The ground-state spin of spins 2 on a polyhedron of 16 triangles and 4 quadrilaterals

All 14 sites have spin s = 2. H = Σ J Sᵢ·Sⱼ over 32 bonds:
J = 1 on the path 1–2–…–14, 1–3, 1–4, 2–4, 2–7, 2–12, 3–6, 3–11, 4–6, 4–7, 5–7, 6–10, 8–10, 8–12, 8–14, 9–14, 10–14, 11–13, 11–14, 12–14
Without diagonalizing, which total spin from 0 to 28 has the least energy E(S)? M is the total Sᶻ.

Bounds are rounded outwards (lower ones down, upper ones up). Differences and the percentage come from the printed bounds.

Lieb–Mattis fails on the loop 1–2–3–1, with its 3 antiferromagnetic bonds. A best collinear state turns 2, 4, 6, 8, 9, 11, 13 down and frustrates 1–3, 2–4, 4–6, 5–7, 8–9, 10–14, 11–13, 12–14, for an energy −128 + 2×32 = −64 and |M| = 0. Others tie with it at |M| = 4.

S(A) sums the spins on the sites A, and a ⊗ b → c gives the sizes of two spins and of their sum. In a coupled state Sᵢ acts as gᵢS(A) (projection theorem), with g = 1 at first. Joining A to B adds the energy K times the product S(A)·S(B), where K = Σ J gᵢgⱼ over the bonds between them:
  Align S(1,5) to 4: g = 1/2.
  Align S(3,7,12) to 6: g = 1/3.
  Align S(6,8,11) to 6: g = 1/3.
  Align S(9,13) to 4: g = 1/2.
  S(9,13) with S₁₄, 4 ⊗ 2 → 2: product (6 − 20 − 6)/2 = −10, K = 2×1×(1/2) = 1, energy −10; g scales by (20 − 10)/6 = 5/3 and −2/3.
  S(1,5) with S(9,13,14), 4 ⊗ 2 → 2: product (6 − 20 − 6)/2 = −10, K = 0, energy 0; g scales by (20 − 10)/6 = 5/3 and −2/3.
  S(1,5,9,13,14) with S₄, 2 ⊗ 2 → 0: product (0 − 6 − 6)/2 = −6, K = 2×1×(5/6) = 5/3, energy −10.
  S₂ with S(3,7,12), 2 ⊗ 6 → 4: product (20 − 6 − 42)/2 = −14, K = 3×1×(1/3) = 1, energy −14; g scales by (6 − 14)/20 = −2/5 and 7/5.
  S(6,8,11) with S₁₀, 6 ⊗ 2 → 4: product (20 − 42 − 6)/2 = −14, K = 3×1×(1/3) = 1, energy −14; g scales by (42 − 14)/20 = 7/5 and −2/5.
  S(2,3,7,12) with S(6,8,10,11), 4 ⊗ 4 → 0: product (0 − 20 − 20)/2 = −20, K = 6×1×(7/15)×(7/15) = 98/75, energy −392/15.
So min E ≤ −2×10 − 2×14 − 392/15 = −1112/15, with S = 0. A matrix-product state certifies E(0) ≤ −76.307. Any sector with a lower bound above that is out.

Split H − 4M into solvable pieces, whose minima add up to a lower bound. M′ is a piece's own M:
  0.5 S(1,2,3,4)² − 2M′ is least at spin 1: 0.5×2 − 2×1 = −1; likewise S(4,5,6,7)², S(8,9,10,14)² and S(11,12,13,14)²
  S(2,8)·S(7,12) − 2M′ is least at 4 ⊗ 4 → 1: −19 − 2×1 = −21; likewise S(3,10)·S(6,11)
The pieces' fields total 2 on 1, 5, 9, 13; 2×2 = 4 on 2, 3, 4, 6, 7, 8, 10, 11, 12, 14. The field missing on single spins costs at most 4×2×2 = 16. Subtract the squares' s(s+1) terms, 48. The sum is −4×1 − 2×21 − 16 − 48 = −110, so at M = S, E(S) ≥ −110 + 4S. That reaches −76.307 at S ≈ 8.42, and excludes S ≥ 9.

A moment bound minimizes ⟨H⟩ requiring only ⟨O†O⟩ ≥ 0 for spin polynomials O of a given degree, and that S² acts as S(S+1) in the moments used. Optimality adds two facts about a sector's lowest state: ⟨[H, Sᵢ·Sⱼ×Sₖ]⟩ = 0, and ⟨[O, [H, O]]⟩ ≥ 0 for O = Σ c Sᵢ·Sⱼ. Certified bounds on E(S) (costs are for S = 0), with a dash where one wasn't run:
S | multiplets | degree 1 (19 moments, <0.1 s) ≥ | degree 2 (623, 1 s) ≥ | + optimality (623, 1 s) ≥ | trial ≤
0 | 7,687,615 | −96.001 | −77.402 | −77.285 | −76.307
1 | 2.2×10⁷ | −96.001 | −77.401 | −77.292 | −76.188
2 | 3.5×10⁷ | −96.001 | −77.352 | −77.246 | −76.052
3 | 4.4×10⁷ | −96.001 | −77.230 | −77.132 | −75.967
4 | 5.0×10⁷ | −96.001 | −76.919 | −76.822 | −76.063
5 | 5.1×10⁷ | −95.875 | −75.922 | – | –
6 | 5.0×10⁷ | −95.062 | −74.192 | – | –
7 | 4.5×10⁷ | −93.496 | −71.746 | – | –
8 | 3.9×10⁷ | −91.177 | −68.582 | – | –
The spins not listed are already excluded.

Degree 1 removes none; degree 2 removes S = 5 to 8; optimality removes none. E(0) is enclosed to 0.978 (1.3% of 76.307). The bounds don't decide among S = 0 to 4. The trial energy for S = 1 is 0.119 above that for 0, and E(1) is enclosed to 1.104.

Uncertified, symmetrized ⟨Sᵢ·Sⱼ⟩ at S = 0 in the last relaxation (trial state in brackets), for one bond of each symmetry class: −0.89 (−0.46) on 1–2, −4.47 (−4.76) on 1–4, −3.69 (−4.18) on 2–3, −0.11 (−0.08) on 2–4, −4.56 (−4.57) on 2–7, −4.60 (−4.50) on 2–12.